Bounds on ground-state correlations in the t–J model on the trellis lattice at n = 2/3

Spin-½ electrons move on an infinite two-dimensional lattice with sites A and B in each cell, and the operators c are projected so that no site is doubly occupied. Each cell's bonds, with the far end's cell offset in brackets, are of three types:
  α (legs): A–A(1,0), B–B(1,0), with t = −1, J = 0.3
  β (rungs): A–B, with t = −1.5, J = 0.68
  γ (between ladders): B–A(0,1), B–A(1,1), with t = −1, J = 0.3
Each site has five bonds.

  H = Σ_bonds [−t T_ij + J(S_i·S_j − (1/4) n_i n_j)],

with T_ij = Σ_σ (c†_iσ c_jσ + h.c.), n_i = n_i↑ + n_i↓ and S_i the spin at i. There are n = 2/3 electrons per site, or 4/3 per cell, and e is the ground-state energy per site. What can be proved about ⟨n(A00) n(A10)⟩ and ⟨T(B00,A01)⟩ and about other local means, in any ground state averaged over the translations and point symmetries of H? Sites are named by position, so B10 is site B of cell (1,0).

Bounds and proved ranges are rounded outwards (lower ends down, upper ends up). Percentages and ratios come from the printed numbers.

Averaging also over spin rotations changes none of the means bounded here. The state's expectation values (moments) have the given density, and obey four more kinds of constraint. Minimizing and maximizing a mean over all symmetric moments that do so is a semidefinite program, whose dual certifies the range.

Positivity: ⟨O†O⟩ ≥ 0 for every O on one bond, and for all linear combinations of the following. Operators are taken from windows: those of radius 0 to 3, counted in bonds, around the site A00 hold 1, 6, 16 and 31 sites. The largest supplies c_i. That of radius 1 supplies S_i; n_i; c†_i c_j; c_i c_j; ñ_i c_j; S_i c_j; S_i S_j; S_i c_l. Here a pair i, j is a bond; l is two bonds from i; ñ_i = n_i − 2/3. Adjoints and all spin components are included. Positivity is also imposed for all O on the sites A00 B00 A10 B10 A11. These involve 833 moments and give e ≥ −1.309.

Energy: a ground state lies below every trial state. Uncorrelated sites, filled at random, have energy −47/450. A Fermi sea with one fixed spin direction on each site (a net spin of 0.33 per site) gives e ≤ −0.985. Separate strips holding 17/20 of the bonds, in matrix-product states of bond dimension 120, give e ≤ −1.067. So the moments' energy is held below −1.067.

Stationarity: ⟨[H, O]⟩ = 0 for every number-conserving O. A search among O of low degree gave four independent equations with no new moments.

Stability: the state is a ground state of H − μN for some chemical potential μ, so ⟨O†[H − μN, O]⟩ ≥ 0. This is imposed for linear combinations of one-site operators from the window of radius 1. Since μ is unknown, they have to conserve N. For Hermitian O it is the sum rule ⟨[O, [H, O]]⟩ ≥ 0:
  O = n(A01) gives −1.5⟨T(A01,B01)⟩ − 2⟨T(A01,A11)⟩ − 2⟨T(B00,A01)⟩ ≥ 0;
  O = Sᶻ(A01) gives −0.375⟨T(A01,B01)⟩ − (34/75)⟨S(A01)·S(B01)⟩ − 0.5⟨T(A01,A11)⟩ − 0.4⟨S(A01)·S(A11)⟩ − 0.5⟨T(B00,A01)⟩ − 0.4⟨S(B00)·S(A01)⟩ ≥ 0.

The table has the proved ranges as constraints are added, and then as some are weakened again.
constraints | ⟨n(A00) n(A10)⟩ | ⟨T(B00,A01)⟩ | seconds
single bonds and energy | 0.333 to 0.667 | −0.667 to 0.447 | <0.1
positivity and energy | 0.333 to 0.556 | −0.581 to 0.043 | 5
+ stationarity | 0.333 to 0.554 | −0.581 to 0.043 | 6
+ stability | 0.333 to 0.554 | −0.581 to 0.043 | 6
all four, with the mean-field ceiling −0.985 | 0.333 to 0.575 | −0.583 to 0.113 | 5
no energy ceiling | 0.333 to 0.667 | −0.585 to 0.260 | 5
no energy ceiling and no stability | 0.333 to 0.667 | −0.585 to 0.585 | 5
For ⟨n(A00) n(A10)⟩, stationarity narrows the range hardly at all. With no ceiling it is 1.5 times as wide. For ⟨T(B00,A01)⟩, stationarity leaves the range as it is. With no ceiling it is 1.4 times as wide, and there stability cuts 28% of the range.

With all constraints, the proved ranges are these, beside uncertified values.
mean | bonds apart | proved range | best trial state | mean field
⟨T(B00,A01)⟩ | 1 | −0.581 to 0.043 | −0.262 | −0.381
⟨T(A00,A10)⟩ | 1 | −0.616 to 0.071 | −0.268 | −0.313
⟨T(A00,B00)⟩ | 1 | −0.667 to 0.032 | −0.474 | −0.389
⟨T(A01,B10)⟩ | 2 | −0.440 to 0.546 | 0.028 | −0.008
⟨T(A00,A20)⟩ | 2 | −0.509 to 0.553 | −0.017 | 0.063
⟨S(A00)·S(B00)⟩ | 1 | −0.416 to 0.123 | −0.249 | 0.102
⟨S(A00)·S(A10)⟩ | 1 | −0.279 to 0.126 | −0.007 | 0.105
⟨S(B00)·S(A01)⟩ | 1 | −0.262 to 0.121 | 0.005 | 0.102
⟨S(A00)·S(A20)⟩ | 2 | −0.444 to 0.159 | −0.004 | 0.111
⟨S(A01)·S(B10)⟩ | 2 | −0.439 to 0.158 | −0.007 | 0.111
⟨S(B00)·S(B01)⟩ | 2 | −0.282 to 0.134 | −0.019 | 0.111
⟨n(A00) n(A10)⟩ | 1 | 0.333 to 0.554 | 0.419 | 0.420
⟨n(A00) n(B00)⟩ | 1 | 0.333 to 0.562 | 0.401 | 0.407
⟨n(B00) n(A01)⟩ | 1 | 0.333 to 0.535 | 0.420 | 0.408
⟨n(B00) n(B01)⟩ | 2 | 0.333 to 0.574 | 0.440 | 0.444
⟨n(B00) n(A10)⟩ | 2 | 0.333 to 0.596 | 0.436 | 0.440

The sign of the spin correlation is left open for ⟨S(A00)·S(B00)⟩, ⟨S(A00)·S(A10)⟩, ⟨S(B00)·S(A01)⟩, ⟨S(A00)·S(A20)⟩, ⟨S(A01)·S(B10)⟩ and ⟨S(B00)·S(B01)⟩. The ranges exclude none of the mean-field values. The energy itself is known to 25% of the 0.963 gained over the uncorrelated sites: −1.309 ≤ e ≤ −1.067.